Spin-polarized electrons in the n = 2 Landau level at ν = 1/5 with finite-thickness Coulomb repulsion: bounds in the thermodynamic limit

Spin-polarized electrons are restricted to the n = 2 Landau level of the infinite plane, at filling ν = 1/5. In units of the magnetic length ℓ and e²/ℓ, the potential's Fourier transform is 2πf(q)/q with f = (8 + 18 q + 12 q²)/[8(1 + 2 q)³], the level's form factor is F(q) exp(−q²/4) with F = 1 − q² + (1/8) q⁴, and a uniform background cancels the q = 0 term. Bound e, the least energy per particle of a translation-invariant state.

Bounds are rounded outwards (lower ones down, upper ones up). Gaps come from the printed numbers.

A full level has the exchange energy −X, with X = ½∫ f F² exp(−q²/2) dq ≈ 0.141190 (rounded up), and uniform Hartree–Fock has e₀ = −νX ≈ −0.02824. Fourier components b_G of the local filling add Σ b_G² U(G)/(2ν), where U is the direct minus the exchange potential. These periodic states (the crystals are triangular), averaged over translations, bound e from above. Each shows its first shells with |b_G| > 0.002, with U at the unrounded G, and r collects the other shells and the rounding.
Stripes of wave number 0.95, G ≈ 0.95, 1.90, 2.85: e₀ + (5/2)·[2·0.187²·(−0.254) + 2·0.151²·(−0.231) + 2·0.101²·(−0.218) + r] ≤ −0.115, with r ≈ −0.002.
Electron crystal, G ≈ 1.20, 2.09, 2.41: e₀ + (5/2)·[6·0.139²·(−0.250) + 6·0.067²·(−0.230) + 6·0.047²·(−0.226) + r] ≤ −0.12588, with r ≈ −0.000885.
Two-electron bubbles, G ≈ 0.85, 1.48, 1.70: e₀ + (5/2)·[6·0.137²·(−0.242) + 6·0.053²·(−0.238) + 6·0.027²·(−0.233) + r] ≤ −0.122, with r ≈ −0.0055.
Three-electron bubbles, G ≈ 0.70, 1.20, 1.39: e₀ + (5/2)·[6·0.136²·(−0.185) + 6·0.050²·(−0.250) + 6·0.023²·(−0.241) + r] ≤ −0.107, with r ≈ −0.0066.

The pair projector on relative angular momentum m has the Fourier transform 4π L_m(q²) exp(−q²/2), with Laguerre's L_m. A positive-definite interaction costs at least its Hartree energy less its self-energy, which for that projector is ν − (−1)^m per particle. Pairs with even m don't occur, so their energies can be changed freely, and the others can be lowered. So add any pair energies w_m with w_m ≤ 0 for odd m and P(q) = f F² + 2q Σ w_m L_m(q²) ≥ 0 for q ≥ 0. Then e ≥ −X − (4/5) Σ_even w_m + (6/5) Σ_odd w_m.
With w₀, …, w₆ = −0.007, 0, −0.003, −0.003, −0.005, −0.002, 0, Σ w_m L_m(x) = −0.02 + 0.045 x − 0.062 x²/2! + 0.043 x³/3! − 0.015 x⁴/4! + 0.002 x⁵/5!, at x = q². An exact root count shows P ≥ 0, with local minima of 0.0011 at q ≈ 1.10, 0.0057 at q ≈ 2.18 and 0.029 at q ≈ 3.56. So e ≥ −0.14119 + (−4/5)·(−0.015) + (6/5)·(−0.005) ≥ −0.13519.

The table gives nearly the best such bound, with w_m to six places, as more m are used, so its rows are separate certificates that can beat the more coarsely rounded working above. It also describes the dual optimum (uncertified): the rings where P = 0, which carry all its structure factor, and its pairs per particle in each channel, which would be 2/5 without correlations.
m ≤ | e ≥ | gap | first rings, q | pairs, m = 1, 3, … | time
0 | −0.14119 | 16% | – | – | 20 ms
2 | −0.14119 | 16% | – | – | 60 ms
4 | −0.14119 | 16% | – | – | 60 ms
6 | −0.13445 | 8.8% | 1.09, 2.30, 3.65 | 0.24, 0, 0 | 0.1 s
8 | −0.13309 | 7.4% | 1.13, 2.16, 3.25 | 0.11, 0, 0, 0 | 0.1 s
12 | −0.13298 | 7.3% | 1.15, 2.15, 3.15 | 0.09, 0, 0, 0 | 0.2 s
20 | −0.13294 | 7.2% | 1.15, 2.11, 2.77 | 0.08, 0, 0, 0 | 0.4 s
32 | −0.13292 | 7.2% | 1.15, 2.06, 2.42 | 0.08, 0, 0, 0 | 0.8 s
So −0.13292 ≤ e ≤ −0.12588, with the lower bound from the row m ≤ 32, whose own certificate isn't printed. Gaps are shares of e₀ − (−0.12588) = 0.09764, and include the trial state's error.

Other fillings, with m ≤ 20:
ν | e ≥ | e ≤ | best state tried
1/6 | −0.13189 | −0.12589 | electron crystal
1/4 | −0.13432 | −0.12716 | two-electron bubbles
1/3 | −0.13624 | −0.12906 | two-electron bubbles
2/5 | −0.13746 | −0.12973 | three-electron bubbles
1/2 | −0.13831 | −0.13090 | three-electron bubbles